Casimir inequalities for a spin-(½, 1, ½, ½) Heisenberg strip with four sites, one triangle and one pentagon per cell

Each cell n ∈ ℤ has spins aₙ, bₙ, cₙ and dₙ of lengths ½, 1, ½ and ½ (ħ = 1), and

H = Σₙ [aₙ·bₙ + 2 (aₙ·dₙ + aₙ·aₙ₊₁ + bₙ·dₙ + cₙ·aₙ₊₁) + dₙ·cₙ₊₁].

Bound the ground-state energy per cell, e, in exact rationals by adding angular momenta.

Bounds and percentage ranges are rounded outwards (lower ends down, upper ends up), but a fraction's decimal after ≈ is rounded to the nearest. The gap and percentages come from the printed bounds.

Averaged over n, let x = ⟨aₙ·bₙ⟩, y = ⟨aₙ·dₙ⟩, z = ⟨aₙ·aₙ₊₁⟩, u = ⟨bₙ·dₙ⟩, v = ⟨cₙ·aₙ₊₁⟩ and w = ⟨dₙ·cₙ₊₁⟩, so that e = x + 2y + 2z + 2u + 2v + w. A block here is two groups of spins, with one coupling inside each and one between them. The pairs in a group of total length A add up to [A(A + 1) − Σs(s + 1)]/2, and groups of lengths A ≥ B have a scalar product in [−B(A + 1), AB]. A block's lowest level is a linear inequality on the means, and a linear program combines these.

Single bonds give x ≥ −1, y ≥ −3/4, z ≥ −3/4, u ≥ −1, v ≥ −3/4 and w ≥ −3/4, so e ≥ −1 − 3/2 − 3/2 − 2 − 3/2 − 3/4 = −33/4 = −8.25.

Blocks of three spins:
- With a₁ + d₁ of length 0 or 1, b₁·(a₁ + d₁) + 2 a₁·d₁ is at least 0 − 3/2 = −3/2 or −2 + 1/2 = −3/2, so x + 2y + u ≥ −3/2 (the last optimum had −7/2).
- a₂·(a₁ + c₁) ≥ −½×(1 + 1), so z + v ≥ −1 (was −3/2).
- d₁·(b₁ + c₂) ≥ −½×(3/2 + 1), so u + w ≥ −5/4 (was −7/4).
Then e = (x + 2y + u) + 2(z + v) + (u + w) ≥ −3/2 − 2 − 5/4 = −19/4 = −4.75. An optimal point is x = −3/4, y = 0, z = −1/2, u = −3/4, v = −1/2, w = −1/2.

Blocks of up to four spins:
- With a₁ + b₁ of length ½ or 3/2, 3 d₁·(a₁ + b₁) + a₁·b₁ is at least −9/4 − 1 = −13/4 or −15/4 + 1/2 = −13/4, so x + 3y + 3u ≥ −13/4.
- a₂·(a₁ + c₁ + b₂) ≥ −½×(2 + 1), so x + z + v ≥ −3/2 (was −7/4).
- a₂·(a₁ + c₁ + a₃) ≥ −½×(3/2 + 1), so 2z + v ≥ −5/4 (was −3/2).
- c₂·(d₁ + a₃) ≥ −½×(1 + 1), so v + w ≥ −1.
Then e = (1/7)(x + 2y + u) + (4/7)(x + 3y + 3u) + (2/7)(x + z + v) + (6/7)(2z + v) + (1/7)(u + w) + (6/7)(v + w) ≥ −3/14 − 13/7 − 3/7 − 15/14 − 5/28 − 6/7 = −129/28 ≈ −4.6071. An optimal point is x = −4/7, y = −1/28, z = −9/28, u = −6/7, v = −17/28, w = −11/28.

Blocks of five spins:
- a₂·(a₁ + c₁ + b₂ + a₃) ≥ −½×(5/2 + 1), so x + 2z + v ≥ −7/4 (was −51/28).
Then e = (2/3)(x + 3y + 3u) + (1/3)(x + 2z + v) + (2/3)(2z + v) + (v + w) ≥ −13/6 − 7/12 − 5/6 − 1 = −55/12 ≈ −4.5833. An optimal point is x = −1/2, y = −1/12, z = −1/3, u = −5/6, v = −7/12, w = −5/12. Such blocks of six gain nothing in x, y, z, u, v and w alone.

Bring in the uncoupled p = ⟨bₙ·cₙ₊₁⟩, q = ⟨cₙ·dₙ₊₁⟩ and r = ⟨aₙ·cₙ₊₁⟩, which must cancel in the end:
- With a₂ + d₂ of length 0 or 1, 2 (c₁ + b₂)·(a₂ + d₂) + 5 a₂·d₂ is at least 0 − 15/4 = −15/4 or −5 + 5/4 = −15/4, so 2x + 5y + 2u + 2v + 2q ≥ −15/4.
- With a₁ + b₁ + c₂ of length 0, 1 or 2, 4 d₁·(a₁ + b₁ + c₂) + a₁·b₁ + a₁·c₂ + b₁·c₂ is at least 0 − 7/4 = −7/4, −4 − 3/4 = −19/4 or −6 + 5/4 = −19/4, so x + 4y + 4u + 4w + p + r ≥ −19/4.
- With a₁ + b₁ of length ½ or 3/2, −3 c₂·(a₁ + b₁) + a₁·b₁ is at least −3/4 − 1 = −7/4 or −9/4 + 1/2 = −7/4, so x − 3p − 3r ≥ −7/4.
- With c₁ + a₂ of length 0 or 1, −2 d₂·(c₁ + a₂) + c₁·a₂ is at least 0 − 3/4 = −3/4 or −1 + 1/4 = −3/4, so −2y + v − 2q ≥ −3/4.
Then e = (1/9)(x + 3y + 3u) + (1/3)(2x + 5y + 2u + 2v + 2q) + (1/6)(x + 4y + 4u + 4w + p + r) + (1/18)(x − 3p − 3r) + (1/3)(−2y + v − 2q) + (2z + v) + (1/3)(u + w) ≥ −13/36 − 5/4 − 19/24 − 7/72 − 1/4 − 5/4 − 5/12 = −53/12 ≈ −4.4167. An optimal point is x = −1/2, y = 1/12, z = −1/3, u = −1, v = −7/12, w = −1/4, p = 1/2, q = 0, r = −1/12.

All two-group blocks of up to six among nine consecutive spins (ordered a₁, b₁, c₁, d₁, a₂, …), with 32 unknowns, give e ≥ −4.3406 from 22 inequalities, a separate certificate that is not printed. The uncoupled p, q and r were picked with hindsight, by trying subsets of the means in this program's certificate.

From above, take products of blocks in which two groups at full length are coupled to their least total spin. The projection theorem gives the moments, and a bond between blocks has their product. Periods of 1 and 2 cells were searched.
- Single spins, repeated every two cells: point a₁, c₁, d₁, b₂ up and b₁, a₂, c₂, d₂ down. Then x = −1/2, y = 1/4, z = −1/4, u = −1/2, v = −1/4 and w = −1/4, so e ≤ −9/4 = −2.25.
- Pairs, repeated every cell: couple b₁ with d₁ to total spin ½, pointing up, so that ⟨b₁·d₁⟩ = −1, ⟨bᶻ₁⟩ = 2/3 and ⟨dᶻ₁⟩ = −1/6; couple c₁ with a₂ to a singlet, so that ⟨c₁·a₂⟩ = −3/4. Then x = 0, y = 0, z = 0, u = −1, v = −3/4 and w = 0, so e ≤ −7/2 = −3.5.
- Up to five spins: nothing lower was found.

Numerically, locally translation-invariant density matrices on 10 spins certify e ≥ −3.988 (1 s for the best cluster tried), and a matrix-product state of bond dimension 32 certifies e ≤ −3.917 (1 s). The gap between the rational bounds −4.3406 (from all two-group blocks) and −7/2 is 0.841, about 21% of |e| ≈ 3.917. By the numerical bounds, the rational lower bound's own error is 41 to 51% of that gap.

The matrix-product state has x = −0.2784, y = 0.0343, z = −0.2480, u = −0.9716, v = −0.5547, w = −0.1586, p = 0.3108, q = −0.0115 and r = −0.0998 (uncertified). Its excess over −53/12 is the sum of each inequality's slack times its multiplier:

inequality | slack | multiplier | product
x + 3y + 3u ≥ −13/4 | 0.1597 | 1/9 | 0.0177
2x + 5y + 2u + 2v + 2q ≥ −15/4 | 0.2891 | 1/3 | 0.0964
x + 4y + 4u + 4w + p + r ≥ −19/4 | 0.2990 | 1/6 | 0.0498
x − 3p − 3r ≥ −7/4 | 0.8386 | 1/18 | 0.0466
−2y + v − 2q ≥ −3/4 | 0.1497 | 1/3 | 0.0499
2z + v ≥ −5/4 | 0.1993 | 1 | 0.1993
u + w ≥ −5/4 | 0.1198 | 1/3 | 0.0399

These products, from the rounded means, add up to 0.4996.

With coupling J on the x and w bonds, e = Jx + 2y + 2z + 2u + 2v + Jw. Keep to coupled pairs. Other blocks then matter too:
- a₁·b₁ ≤ ½×1, so x ≤ 1/2.
- With b₁ + d₁ of length ½ or 3/2, 3 a₁·(b₁ + d₁) + b₁·d₁ is at least −9/4 − 1 = −13/4 or −15/4 + 1/2 = −13/4, so 3x + 3y + u ≥ −13/4.

J | optimal x, y, z, u, v, w | e ≥
0 to 2/3 | 1/2, −1/4, −1/4, −1, −3/4, −1/4 | −9/2 + (1/4)J
2/3 to 1 | −1/2, 1/12, −1/4, −1, −3/4, −1/4 | −23/6 − (3/4)J
1 to 2 | −1/2, −1/12, −1/3, −5/6, −7/12, −5/12 | −11/3 − (11/12)J
2 to 3 | −5/6, −1/12, −1/3, −1/2, −1/4, −3/4 | −7/3 − (19/12)J
3 to 8 | −1, 1/12, −1/4, −1/2, −1/4, −3/4 | −11/6 − (7/4)J